A wire with eight sharp bends

A hard-walled strip of width 1 has mitred corners. Its centre line comes from infinity, turns 135° left at A, runs 2, turns 45° left at B, runs 1.5, turns 120° right at C, runs 2.5, turns 45° left at D, runs 3, turns 90° right at E, runs 2.5, turns 90° left at F, runs 2.5, turns 105° right at G, runs 2.5, turns 90° left at H, and goes on for ever. Bound the eigenvalues λₙ of −∇² below the continuum's edge π².

Bounds are rounded outwards (lower ones down, upper ones up), and the sector's radius is rounded down. Gaps and binding energies come from the printed numbers.

A 45° sector of radius 2.613 fits into the outer corner at A, out to the inner corner. The first zero of J₄ is below 7.589, so λ₁ ≤ (7.589/2.613)² ≤ 8.436, which is already below the edge.

Let the two leads start 1/4 beyond the first and last inner corners. Cut each lead off. A hard wall at the cut raises the levels. A Robin wall with the coefficient κ = √(t − ε), where t is that lead's threshold, can only lower any level that lies below the energy ε. With ε at the edge, finite elements (Lehmann–Goerisch from below, Ritz from above) bracket the count:

lead kept, in widths | Robin levels ≥ | hard levels ≤ | count | time
0 | 6.657, 7.907, 8.456, 8.892, 9.110, 9.630, 10.28 | 7.334, 7.934, 8.574, 9.059, 9.594, 10.28 | 5 to 6 | 0.8 s
1/2 | 6.901, 7.911, 8.522, 9.003, 9.184, 9.633, 10.27 | 7.024, 7.918, 8.555, 9.050, 9.536, 9.821, 10.29 | 6 | 0.9 s
3/2 | 6.956, 7.913, 8.538, 9.031, 9.284, 9.639, 10.27 | 6.965, 7.916, 8.544, 9.040, 9.373, 9.666, 10.29 | 6 | 0.9 s

Putting ε at each level gives the lower bounds below, and trial tails that decay at the rate κ give the upper ones. Binding is the edge minus the upper bound.

n | κ | lower | upper | binding/edge | gap/binding
1 | 1.705 | 6.9584 | 6.9613 | 29.5% | 0.10%
2 | 1.397 | 7.91468 | 7.91493 | 19.8% | 0.013%
3 | 1.152 | 8.54142 | 8.54162 | 13.5% | 0.015%
4 | 0.9125 | 9.03632 | 9.03653 | 8.44% | 0.025%
5 | 0.7379 | 9.3234 | 9.3247 | 5.52% | 0.24%
6 | 0.4703 | 9.64741 | 9.64827 | 2.24% | 0.39%

So exactly six levels lie below the edge. By the same method, a lone bend has its lowest level in [9.8208, 9.8210] at 45°, [9.1690, 9.1702] at 90°, [8.6429, 8.6454] at 105°, [7.9131, 7.9186] at 120° and [6.9769, 6.9784] at 135°. So by the upper bounds λ₁ binds 1.01 times as strongly as the sharpest bend alone. The table gives the trial probabilities (uncertified).

n | AB | BC | CD | DE | EF | FG | GH | both ends
1 | 49.3% | 1.5% | 0.4% | <0.1% | <0.1% | <0.1% | <0.1% | 48.8%
2 | 2.2% | 47.0% | 49.2% | 0.2% | <0.1% | <0.1% | <0.1% | 1.4%
3 | <0.1% | <0.1% | <0.1% | 0.3% | 4.7% | 46.1% | 45.3% | 3.6%
4 | <0.1% | <0.1% | 0.2% | 27.0% | 49.0% | 11.6% | 7.8% | 4.4%
5 | <0.1% | <0.1% | 0.2% | 10.2% | 7.1% | 10.0% | 29.3% | 43.2%
6 | <0.1% | 0.1% | 1.2% | 22.3% | 30.1% | 28.7% | 9.3% | 8.3%